The best order of 6 unequal ions on a ring

6 classical particles move on a circle of radius 1: 2 of kind A (charge q = 3), 2 of kind B (charge q = 4), 1 of kind C (charge q = 6) and 1 of kind D (charge q = 9). A pair at chord distance r adds qq′/r. Find the order in the ground state, and enclose its energy E₀.

Bounds, including the cost of other orders, are rounded outwards (lower ones down, upper ones up), and the closest rival's energy down and its slack up. Percentages come from the printed bounds.

Clusters first. Each pair is best off diametrically opposite, which gives AA 1 × 4.5, AB 4 × 6, AC 2 × 9, AD 2 × 13.5, BB 1 × 8, BC 2 × 12, BD 2 × 18, CD 1 × 27. So E₀ ≥ 168.5. The sum of a triple's three such pair energies has the minimum (certified as below) AAB 19.019 (×2), AAC 25.733 (×1), AAD 35.587 (×1), ABB 23.051 (×2), ABC 30.938 (×4), ABD 42.503 (×4), ACD 56.052 (×2), BBC 36.823 (×1), BBD 50.162 (×1), BCD 65.133 (×2). Each pair lies in 4 triples, and dividing the total by 4 gives E₀ ≥ 192.14. The 15 clusters of 4, divided by 6, give 210.81. The 6 clusters of 5, divided by 4, give 226.45.

In a fixed cyclic order a pair's angle θ stays between 0 and 2π, and with r = 2 sin(θ/2) its energy has a second derivative of at least (1/8)qq′. Under shifts δ with Σqδ = 0, the pairs' Taylor terms ½ × (1/8)qq′(δ − δ′)² add up to (29/16)Σqδ², as Σq = 29. So trial angles with net torques G (per radian) bound their whole order by E ≥ E_trial − Σ (4/29)G²/q. Take ABCBAD at 0, 49.9, 112.3, 174.7, 224.6, 292.3 degrees. For each later particle, a row gives the distance, the pair energy and the torque on that particle, each calculated from the angles.
A₁ | 0.8437, 14.22383, 15.2864 | 1.661, 10.83686, 3.6342 | 1.9979, 6.00642, 0.139 | 1.8504, 4.86376, −0.9974 | 1.114, 24.23609, −18.0676
B₂ | 1.0361, 23.16482, 19.1248 | 1.7724, 9.02727, 2.3597 | 1.9979, 6.00642, 0.139 | 1.7107, 21.04367, −6.3722
C₃ | 1.0361, 23.16482, 19.1248 | 1.661, 10.83686, 3.6342 | 2, 27, 0
B₄ | 0.8437, 14.22383, 15.2864 | 1.7107, 21.04367, 6.3722
A₅ | 1.114, 24.23609, 18.0676
particle | G | slack
A₁ | 0.0054 | 1.3×10⁻⁶
B₂ | 0.0351 | 4.2×10⁻⁵
C₃ | 0 | 0
B₄ | −0.0351 | 4.2×10⁻⁵
A₅ | −0.0054 | 1.3×10⁻⁶
D₆ | 0 | 0
The rows' pair energies sum to 60.16696 + 59.24218 + 61.00168 + 35.2675 + 24.23609. The minimum for ABCBAD is therefore in [239.91432, 239.91442].

trial for ABCBAD | lower | upper | gap/E₀
equal spacing | 226 | 242 | 6.7%
equilibrium rounded to 5° | 238.9 | 240.1 | 0.50%
equilibrium rounded to 1° | 239.874 | 239.922 | 0.020%
equilibrium rounded to 0.1° | 239.914324 | 239.914413 | 3.7×10⁻⁵%
Measured from the final upper bound, the cluster bounds leave 30%, 20%, 12% and 5.6%.

The closest rival, ABBCAD, taken at 0, 49.5, 103.4, 165.7, 224, 292.4, has the torques −0.0258, 0.0934, −0.0714, 0.0137, 0.0273, −0.0372, so it can't go below its energy less its slack, 239.9268 − 0.0006 = 239.9262. Certifying all 16 orders (up to rotation and reflection) at their equilibria, in interval arithmetic, took 0.03 s.
rank | order | spacings, each to the nearest degree | E, at least
1 | ABCBAD | 50, 62, 62, 50, 68, 68 | 239.914393
2 | ABBCAD | 50, 54, 62, 58, 68, 68 | 239.9267
3 | ABCABD | 50, 62, 57, 50, 73, 68 | 239.9876
4 | AACBBD | 45, 57, 62, 55, 74, 67 | 240.0125
5 | ABBDAC | 49, 54, 73, 68, 58, 57 | 240.015
6 | ABCADB | 49, 62, 58, 68, 73, 49 | 240.053
7 | ABACBD | 49, 49, 57, 63, 74, 68 | 240.062
8 | ABDBAC | 50, 73, 73, 50, 57, 57 | 240.064
9 | AABCBD | 44, 49, 62, 63, 74, 67 | 240.128
10 | AABDBC | 44, 49, 73, 74, 63, 57 | 240.222
11 | ABBACD | 49, 53, 49, 57, 83, 68 | 240.311
12 | ABABCD | 49, 48, 49, 63, 84, 68 | 240.389
13 | AABBCD | 44, 48, 54, 63, 84, 67 | 240.400
14 | ABABDC | 49, 48, 49, 73, 84, 57 | 240.456
15 | AABBDC | 44, 48, 54, 74, 83, 57 | 240.500
16 | AABCDB | 43, 48, 63, 84, 73, 49 | 240.565
The first equilibrium's energy is at most 239.914394. So 239.914393 ≤ E₀ ≤ 239.914394, and the ground state is ABCBAD. Any inequivalent order costs at least 0.012 more, about 0.0050% of E₀.